Entropy of a lattice gas with plaquette interactions

Each site of the infinite square lattice is empty (0) or occupied (1). Every 2×2 block has Boltzmann weight 1 with one particle or just a pair along x; and is otherwise forbidden. Bound κ = lim Z^(1/N), where Z sums these weights on a rectangle of N sites with free boundaries. The entropy per site is ln κ.

Bounds are rounded outwards (lower ones down, upper ones up), and the gaps between them come from the printed numbers.

Let λₙ and μₙ be the growth factors of Z per row on an open strip and on a cylinder, with rows of n sites along x. Building Z column by column instead uses a matrix S that is symmetric, because the weights are mirror symmetric. Rayleigh's principle for S, with half of a strip as trial vector, gives κ^(n−m) ≥ λₙ/λₘ for odd m < n, and tr Sⁿ gives κⁿ ≤ μₙ for even n (Calkin–Wilf).

Each growth factor is the top eigenvalue of a transfer matrix T. Rows equivalent under spatial symmetry form one class, as do those joined by a slash, which continue alike. Entry (i, j) sums the weights of all rows of class j that can follow one of class i. Rows that are forbidden, or that nothing can follow, are left out.

Strip of 1, on 0, 1: T = [1 1; 1 1], so λ₁ = 2.
Strip of 2, on 00, 01, 11: T = [0 2 1; 1 0 0; 1 0 0] has the characteristic factor x² − 3, so λ₂ = √3 ≈ 1.7321. Closing it changes nothing, so μ₂ = λ₂.
Strip of 3, on 000, 001, 010/011/101/111: T = [0 0 5; 0 1 0; 1 0 0] has the characteristic factor x² − 5, so λ₃ = √5 ≈ 2.2361.
Cylinder of 3, on 000, 011, 111: T = [0 3 1; 1 0 0; 1 0 0], so μ₃ = 2.
Strip of 4, on 0000, 0001, 0010/0011, 0101/0110/0111/1011/1111: T = [0 0 0 8; 0 0 2 0; 0 1 0 0; 1 0 0 0] has the characteristic factor x² − 8, so λ₄ = 2√2 ≈ 2.8284.
Cylinder of 4, on 0000, 0001, 0101/0111/1111: T = [0 0 7; 0 1 0; 1 0 0] has the characteristic factor x² − 7, so μ₄ = √7 ≈ 2.6458.
Strip of 5, on 00000, 00001, 00010/00011, 00100, 00101/00110/00111, 01010/01011/01101/01110/01111/10101/10111/11011/11111, 10001: T = [0 0 0 0 0 13 0; 0 0 0 0 3 0 0; 0 0 2 0 0 0 0; 0 0 0 0 0 0 1; 0 1 0 0 0 0 0; 1 0 0 0 0 0 0; 0 0 0 1 0 0 0] has the characteristic factor x² − 13, so λ₅ = √13 ≈ 3.6056.
Strip of 6, on 000000, 000001, 000010/000011, 000100, 000101/000110/000111, 001010/001011/001101/001110/001111, 001100, 010001/100011, 010101/010110/010111/011011/011101/011110/011111/101011/101101/101111/110111/111111, 100001: T = [0 0 0 0 0 0 0 0 21 0; 0 0 0 0 0 5 0 0 0 0; 0 0 0 0 3 0 0 0 0 0; 0 0 0 0 0 0 0 2 0 0; 0 0 2 0 0 0 0 0 0 0; 0 1 0 0 0 0 0 0 0 0; 0 0 0 0 0 0 0 0 0 1; 0 0 0 1 0 0 0 0 0 0; 1 0 0 0 0 0 0 0 0 0; 0 0 0 0 0 0 1 0 0 0] has the characteristic factor x² − 21, so λ₆ = √21 ≈ 4.5826.
Cylinder of 6, on 000000, 000001, 000011, 000101/000111, 010101/010111/011011/011111/111111: T = [0 0 0 0 18; 0 0 0 2 0; 0 0 1 0 0; 0 1 0 0 0; 1 0 0 0 0] has the characteristic factor x² − 18, so μ₆ = 3√2 ≈ 4.2426.
Cylinder of 8, on 00000000, 00000001, 00000011, 00000101/00000111, 00001011/00001111, 00010001, 00010101/00010111/00011011/00011111, 01010101/01010111/01011011/01011111/01101111/01110111/01111111/11111111: T = [0 0 0 0 0 0 0 47; 0 0 0 0 0 0 5 0; 0 0 0 0 3 0 0 0; 0 0 0 2 0 0 0 0; 0 0 1 0 0 0 0 0; 0 0 0 0 0 1 0 0; 0 1 0 0 0 0 0 0; 1 0 0 0 0 0 0 0] has the characteristic factor x² − 47, so μ₈ = √47 ≈ 6.8557.

Each eigenvalue lies between a Rayleigh quotient and the largest ratio (Tv)ᵢ/vᵢ of a positive vector (Collatz–Wielandt), and what follows uses those enclosures unrounded, or the exact values. The table skips some odd n, takes the best m, and gives the least gap so far in ln κ over the entropy, Δ ≈ 0.241 per site.
n | m | κ ≥ | κ ≤ | gap/Δ | time
2 | 1 | 0.8660 | 1.3161 | 174% | <0.01 s
3 | 1 | 1.0573 | – | 91% | <0.01 s
4 | 3 | 1.2649 | 1.2754 | 3.4% | <0.01 s
5 | 3 | 1.2698 | – | 1.8% | <0.01 s
6 | 5 | 1.2709 | 1.2724 | 0.49% | <0.01 s
8 | 7 | 1.27186 | 1.27206 | 0.065% | <0.01 s
10 | 9 | 1.271997 | 1.272024 | 0.0088% | <0.01 s
12 | 11 | 1.2720164 | 1.2720202 | 0.0012% | 0.03 s
14 | 13 | 1.27201917 | 1.27201972 | 0.00018% | 0.1 s
16 | 15 | 1.272019580 | 1.272019658 | 2.5×10⁻⁵% | 0.6 s

Parity matters here: λ₃/λ₂ = 1.291 exceeds κ and μ₃^(1/3) = 1.260 is below κ. The trial vector may also weight the states 0, 1 along each side of the strip: (2, 1) lifts √(λ₃/λ₁) from 1.0573 to 1.1246, and (2, 3) lifts √(λ₅/λ₃) from 1.269823 to 1.271972. Strips and cylinders with rows along y give 1.27190 ≤ κ ≤ 1.27223 up to n = 10.

Altogether 0.240605857 ≤ ln κ ≤ 0.240605920. With activities exp(∓0.001) for state 1, μ₁₆ gives κ ≤ 1.271559549 and κ ≤ 1.272479991. By convexity, with κ ≥ 1.272019580, its share ρ of the sites obeys 0.36171 ≤ ρ ≤ 0.36189.